Ground-state bootstrap of an anharmonic well in a magnetic field

A spinless particle of unit mass and charge moves in ℝ², with ħ = 1, in a uniform field B = 1 across the plane. H = ½(p − A)² + V, with A = ½B(−y, x) and
  V = x² + x⁴ + 0.5y² + 0.25y⁴ + x²y.
Bound the ground energy E₀ on both sides.

Bounds, including those on V and trial energies, are rounded outwards (lower ones down, upper ones up). Widths and growth factors come from the printed numbers, and keep two significant digits.

Expanded,
  H = 0.5p_x² + 0.5p_y² − 0.5xp_y + 0.5yp_x + x⁴ + 0.25y⁴ + x²y + 1.125x² + 0.625y².
Means are averaged over the symmetry x → −x with complex conjugation. The equations of motion are
  i[H, x] = p_x + 0.5y
  i[H, y] = p_y − 0.5x
  i[H, p_x] = 0.5p_y − 4x³ − 2xy − 2.25x
  i[H, p_y] = −0.5p_x − y³ − x² − 1.25y
and stationarity gives
  O = x: ⟨p_x⟩ + 0.5⟨y⟩ = 0
  O = p_y: −0.5⟨p_x⟩ − ⟨y³⟩ − ⟨x²⟩ − 1.25⟨y⟩ = 0
  O = xy: ⟨xp_y⟩ + ⟨yp_x⟩ − 0.5⟨x²⟩ + 0.5⟨y²⟩ = 0
  O = xp_x: ⟨p_x²⟩ + 0.5⟨xp_y⟩ + 0.5⟨yp_x⟩ − 4⟨x⁴⟩ − 2⟨x²y⟩ − 2.25⟨x²⟩ = 0
  O = yp_y: ⟨p_y²⟩ − 0.5⟨xp_y⟩ − 0.5⟨yp_x⟩ − ⟨y⁴⟩ − ⟨x²y⟩ − 1.25⟨y²⟩ = 0
No operator lowers the ground energy, so ⟨O†[H, O]⟩ ≥ 0:
  O = x − iy: −⟨xp_y⟩ + ⟨yp_x⟩ + 0.5⟨x²⟩ + 0.5⟨y²⟩ + 1 ≥ 0
  O = p_x + ip_y: −0.5⟨p_x²⟩ − 0.5⟨p_y²⟩ + 4⟨x³p_y⟩ − ⟨y³p_x⟩ − ⟨x²p_x⟩ + 2⟨xyp_y⟩ + 2.25⟨xp_y⟩ − 1.25⟨yp_x⟩ + 6⟨x²⟩ + 1.5⟨y²⟩ + ⟨y⟩ + 1.75 ≥ 0
  O = p_x − ip_y: 0.5⟨p_x²⟩ + 0.5⟨p_y²⟩ − 4⟨x³p_y⟩ + ⟨y³p_x⟩ + ⟨x²p_x⟩ − 2⟨xyp_y⟩ − 2.25⟨xp_y⟩ + 1.25⟨yp_x⟩ + 6⟨x²⟩ + 1.5⟨y²⟩ + ⟨y⟩ + 1.75 ≥ 0
  O = p_x − ix: −⟨p_x²⟩ + 0.5⟨xp_y⟩ − 0.5⟨yp_x⟩ − 4⟨x⁴⟩ − 2⟨x²y⟩ + 3.75⟨x²⟩ + ⟨y⟩ + 1.625 ≥ 0
  O = p_y − iy: −⟨p_y²⟩ + 0.5⟨xp_y⟩ − 0.5⟨yp_x⟩ − ⟨y⁴⟩ − ⟨x²y⟩ + 0.25⟨y²⟩ + 1.125 ≥ 0
Products of x and p are Weyl-ordered.

The lowest Landau level and V ≥ −0.001, which a sum of squares proves, give E₀ ≥ 0.499. With mixed moments, H equals 1.4 + v†Gv, where the positive pivots of G's Gaussian elimination show that it is a sum of squares:
  v = (ip_y, p_x, y², x², y, ix, 1), G = [0.5, 0.163, −0.05, 0.392, 0.635, −0.25, −0.0186; 0.163, 0.5, 0, 0, 0.25, −0.88, 0; −0.05, 0, 0.25, 0, 0, −0.004, −0.103; 0.392, 0, 0, 1, 0.5, 0.033, −0.216; 0.635, 0.25, 0, 0.5, 0.831, −0.394, −0.05; −0.25, −0.88, −0.004, 0.033, −0.394, 1.557, −0.002; −0.0186, 0, −0.103, −0.216, −0.05, −0.002, 0.115], pivots ≈ 0.50, 0.45, 0.24, 0.65, 0.0047, 0.0051, 0.019
So E₀ ≥ 1.4.

By themselves, squares O†O with O above weight 2 add nothing, since their leading terms can't cancel. They count in the rows that impose both ⟨O†O⟩ ≥ 0 and ⟨O†[H, O]⟩ ≥ 0. The weights are 1 for x and y and 2 for each momentum. The table has the least and greatest ⟨H⟩ that the constraints allow, for all O up to a weight, from exactly checked semidefinite duals. The width between them is relative to E₀ − min V ≈ 1.60.

constraints | free moments | lower | upper | width | seconds
squares only | 16 | 1.42 | none | — | 0.02
both, weight 2 | 13 | 1.42 | 1.96 | 0.34 | 0.04
both, weight 3 | 27 | 1.5961 | 1.610 | 0.0087 | 0.1
both, weight 4 | 43 | 1.5972930 | 1.597394 | 6.3×10⁻⁵ | 0.4
both, weight 5 | 70 | 1.59729717 | 1.59729728 | 6.9×10⁻⁸ | 2

A trial state with 46 oscillator states a mode gives E₀ ≤ 1.59729718. With constraints left out at weight 3, each bound's distance from the opposite end of the best interval, [1.59729717, 1.59729718], grows by the factor in brackets:

restriction | lower | upper
momenta appear in no product | 1.5914 (×4.9) | 1.91 (×25)
no O above weight 2 mixes variables | 1.5954 (×1.6) | 1.619 (×1.7)
⟨O†[H, O]⟩ ≥ 0 only to weight 2, stationarity kept | 1.42 (×150) | 1.96 (×29)
⟨O†O⟩ only to weight 2 | 1.42 (×150) | 1.93 (×26)

With ⟨H⟩ at most the trial state's energy, the constraints bound other means, beside uncertified values.

mean of | certified at weight 3 | an optimum with squares only
L = xp_y − yp_x | [0.0189, 0.0216] | 0.018
x² + y² | [0.5909, 0.5955] | 0.69
y | [−0.1229, −0.1173] | −0.13
x² − y² | [−0.1268, −0.1214] | −0.13
(x² + y²)² | [0.686, 0.699] | 0.50

The trial states (x + iy)ᵐ exp(−(x² + y²)/4v) have energies
  m = 0: 0.25/v + 1.75v + 3.75v² ≤ 1.671 at v = 0.26
  m = 1: 0.5/v − 0.5 + 3.5v + 11.25v² ≤ 3.072 at v = 0.24
At B = 0, weight 3 and a trial state put the ground energy in [1.5255, 1.5272], so the diamagnetic shift is in [0.07009, 0.07180]. In other fields, at weight 3:

B | E₀ | ⟨xp_y − yp_x⟩
0.5 | [1.543, 1.559] | [0.0067, 0.0160]
1.5 | [1.681, 1.693] | [0.026, 0.037]
2 | [1.7947, 1.8042] | [0.034, 0.045]